A moment bootstrap for the extended Hubbard model of poly(p-phenylene methine)

An infinite chain of C7H5 units is modelled by one π orbital on each of the sites A, B, C, D, E, F, G (carbon). Each cell's bonds, with the far end's cell offset in brackets, are of three types:
  α: A–B, A–F, C–D, D–E, with t = 2.4
  β: B–C, E–F, with t = 2.4
  γ: D–G, G–A(1), with t = 2.2
Coordination numbers are 3 for A and D, and 2 for B, C, E, F and G.

  H = Σ_bonds [−t T_ij + V q_i q_j] + Σ_sites (U/2) q_i²,

with T_ij = Σ_σ (c†_iσ c_jσ + h.c.) and q_i = n_i − 1. Here V = 1.5 and U = 6. Energies are in eV. There is n = 1 electron per site, and e is the ground-state energy per site. Which families of operators raise the lower bound on e most?

Bounds on e are rounded outwards (lower ones down, upper ones up). Gaps and percentages come from the rounded bounds.

For any operators O_a, the matrix ⟨O_a† O_b⟩ is positive semidefinite. The expectation values (moments) of a ground state averaged over the symmetries of H, particle–hole included, obey this. So the least energy of all symmetric moments that do, and that have the given density, is a lower bound, which a sum of squares certifies. Sites are named by position, so B1 is site B of cell 1. The equations of motion
  [c↑(A1), H] = −2.2 c↑(G0) + 6(n↓(A1) − ½) c↑(A1) − 2.4 [c↑(B1) + c↑(F1)] + 1.5 [q(G0) + q(B1) + q(F1)] c↑(A1),
  [c↑(B0), H] = −2.4 [c↑(A0) + c↑(C0)] + 6(n↓(B0) − ½) c↑(B0) + 1.5 [q(A0) + q(C0)] c↑(B0),
  [c↑(G0), H] = −2.2 [c↑(D0) + c↑(A1)] + 6(n↓(G0) − ½) c↑(G0) + 1.5 [q(D0) + q(A1)] c↑(G0)
suggest which O to try.

Positive density matrices on single bonds, kept throughout, give e ≥ −4.7670. At that optimum the amplitudes g = ⟨c†_i↑ c_j↑⟩ around site A have Σg² = 3 × 0.49647² ≈ 0.739, above Pauli's limit ⟨n↑⟩(1 − ⟨n↑⟩) = 0.500 × 0.500 ≈ 0.250. Operators are taken from windows: those of radius 0 to 4, counted in bonds, around the site B0 hold 1, 3, 6, 9 and 12 sites. Taking as O every c_i and c†_i in the largest window gives −3.0306. That optimum has Σg² = 2 × 0.287² + 0.270² ≈ 0.238. The site is empty, spin up, spin down or doubly occupied with probabilities 0.06799, 0.43201, 0.43201 and 0.06799, for which Cauchy–Schwarz allows 0.43201(√0.06799 + √0.06799)² ≈ 0.117, so no state has these moments. Adding b_iσ = (2n_i,−σ − 1)c_iσ gives −2.6637. With windows of radius 0, 1, 2, 3 and 4 this bound is −4.7670, −3.7285, −2.7402, −2.6831 and −2.6637.

Upper bounds come from trial states. Uncorrelated sites, filled at random so as to minimize just the on-site terms, have energy 0. A Hartree–Fock state with no appreciable local spins and about equal densities on equivalent sites gives e ≤ −2.0084. Matrix-product states of bond dimension 16, 40 and 100 give e ≤ −2.1111, −2.1649 and −2.1765. A gap is the distance from a lower bound to −2.1765, relative to the energy 2.1765 gained over the uncorrelated sites.

Each round now tries every remaining family and keeps the best. One-site operators fill the window of radius 4, and the others that of radius 3, which has 9 bonds. Here a pair i, j is a bond; a triple i, j, k is any three connected sites; l is two bonds from i; ñ_i = n_i − 1; S is the spin. Adjoints and all spin components are included. The 4-site ρ is the density matrix of the sites B0 C0 D0 G0. A ground state also has ⟨[H, O]⟩ = 0, which is tried for number-conserving O of low degree whose equation needs no new moments. Trials above a size limit were skipped. Each entry is the rise of the rounded lower bound, in percent of the distance 0.4872 from −2.6637 to the upper bound, and 0 stands for anything under 0.05.
family | new moments at first | round 1 | round 2 | round 3 | round 4 | round 5 | round 6
{n_i, n_i², S_i, c†_i c_j} | 149 | 56.0 | 0.1 | 0.5 | 0 | 0 | not tried
{c_i c_i, c_i c_j} | 51 | 0 | 0 | 0 | 0.1 | 0 | not tried
ñ_i c_j | 89 | 70.0 | kept | kept | kept | kept | kept
S_i c_j | 110 | 34.7 | 7.4 | kept | kept | kept | kept
c†_i c_j c_j | 87 | 5.3 | 3.2 | 3.5 | 1.9 | kept | kept
S_i S_j | 41 | 0 | 0 | 0 | 0 | 0 | not tried
{c†_i b_j, b†_i b_j} | 230 | 0 | 0 | 0 | 0 | 0 | not tried
S_i b_j | 110 | 33.3 | 3.7 | 2.8 | 1.1 | not tried | not tried
ñ_i b_j | 89 | 27.9 | 4.8 | 1.6 | 0.2 | 0.1 | not tried
c†_i c_j c_k | 475 | 16.8 | 6.3 | 6.8 | kept | kept | kept
ñ_i c_l | 113 | 0.5 | 4.9 | 3.8 | 1.3 | 0.8 | kept
S_i c_l | 153 | 1.1 | 3.7 | 2.3 | 1.7 | not tried | not tried
4-site ρ | 456 | 45.8 | 1.8 | 2.4 | 0.4 | not tried | not tried
⟨[H, O]⟩ = 0 | 0 | no equations | 0.1 | 0.1 | 0.2 | 0.1 | 0.2
Once ñ_i c_j is in, the gain from ñ_i c_l grows from 0.5% to 4.9%. Once ñ_i c_j is in, the gain from S_i c_l grows from 1.1% to 3.7%. Most of what {n_i, n_i², S_i, c†_i c_j} offered in round 1 is also supplied by ñ_i c_j. Most of what 4-site ρ offered in round 1 is also supplied by ñ_i c_j.

In the ladder each row adds to those above it. The last columns are some uncertified means at one optimum. Sums and limits use their unrounded values.
added | moments | largest matrix | seconds for this solve alone | lower bound | gap | q_i² on B, C, E and F | T_ij on α | q_i q_j on α | T_ij on β | T_ij on γ | Σg² | its Cauchy–Schwarz limit
bonds only | 21 | 4 | <0.1 | −4.7670 | 119% | 0.441 | 1.986 | −0.441 | 1.986 | 1.986 | 0.739 | 0.246
c_i | 31 | 12 | <0.1 | −3.0306 | 39% | 0.143 | 1.148 | −0.136 | 1.400 | 1.082 | 0.238 | 0.117
b_i | 59 | 24 | <0.1 | −2.6637 | 22% | 0.389 | 1.036 | −0.389 | 1.494 | 1.144 | 0.216 | 0.238
ñ_i c_j | 148 | 42 | 0.1 | −2.3226 | 6.7% | 0.322 | 1.041 | −0.149 | 1.368 | 1.048 | 0.204 | 0.233
S_i c_j | 293 | 60 | 0.2 | −2.2867 | 5.1% | 0.341 | 1.023 | −0.153 | 1.402 | 1.076 | 0.203 | 0.237
c†_i c_j c_k | 1022 | 126 | 5 | −2.2535 | 3.5% | 0.350 | 1.023 | −0.137 | 1.410 | 1.082 | 0.204 | 0.237
c†_i c_j c_j | 1270 | 144 | 6 | −2.2442 | 3.1% | 0.354 | 1.027 | −0.137 | 1.409 | 1.080 | 0.205 | 0.239
ñ_i c_l | 1584 | 166 | 9 | −2.2405 | 2.9% | 0.354 | 1.026 | −0.136 | 1.410 | 1.080 | 0.205 | 0.239
⟨[H, O]⟩ = 0 | 1584 | 166 | 9 | −2.2394 | 2.9% | 0.357 | 1.027 | −0.134 | 1.421 | 1.078 | 0.204 | 0.239
A spin with three neighbours has Σ_j S_i·S_j ≥ −1.25. In the row 'ñ_i c_j', site A holds a spin with probability 0.630, which allows −0.788, yet the sum is −0.913. The later rows respect this to 0.01 at that site.

From the bound −2.2394 after round 6, leaving out ñ_i c_j costs 0.1761; c_i costs 0.0833; b_i costs 0.0252; S_i c_j costs 0.0167; c†_i c_j c_k costs 0.0157; c†_i c_j c_j costs 0.0061; ñ_i c_l costs 0.0042; ⟨[H, O]⟩ = 0 costs 0.0011.

The gap 0.0629 of the best bound splits among the terms of H by the difference of their uncertified means:
term | coefficient per site | mean in the bound | in the best trial state | part of the gap
q_i² on A and D | 6/7 | 0.3953 | 0.3966 | 0.0011
q_i² on B, C, E and F | 12/7 | 0.3571 | 0.3639 | 0.0117
q_i² on G | 3/7 | 0.3074 | 0.3039 | −0.0015
T_ij on α bonds | −48/35 | 1.0268 | 1.0418 | −0.0206
q_i q_j on α bonds | 6/7 | −0.1336 | −0.1326 | 0.0009
T_ij on β bonds | −24/35 | 1.4213 | 1.3959 | 0.0174
q_i q_j on β bonds | 3/7 | −0.2056 | −0.1984 | 0.0031
T_ij on γ bonds | −22/35 | 1.0783 | 1.0088 | 0.0437
q_i q_j on γ bonds | 3/7 | −0.1375 | −0.1209 | 0.0071

Result: −2.2394 ≤ e ≤ −2.1765 eV, a gap of 2.9%. The best mean-field energy found, −2.0084, is too high by 0.1681 to 0.2310.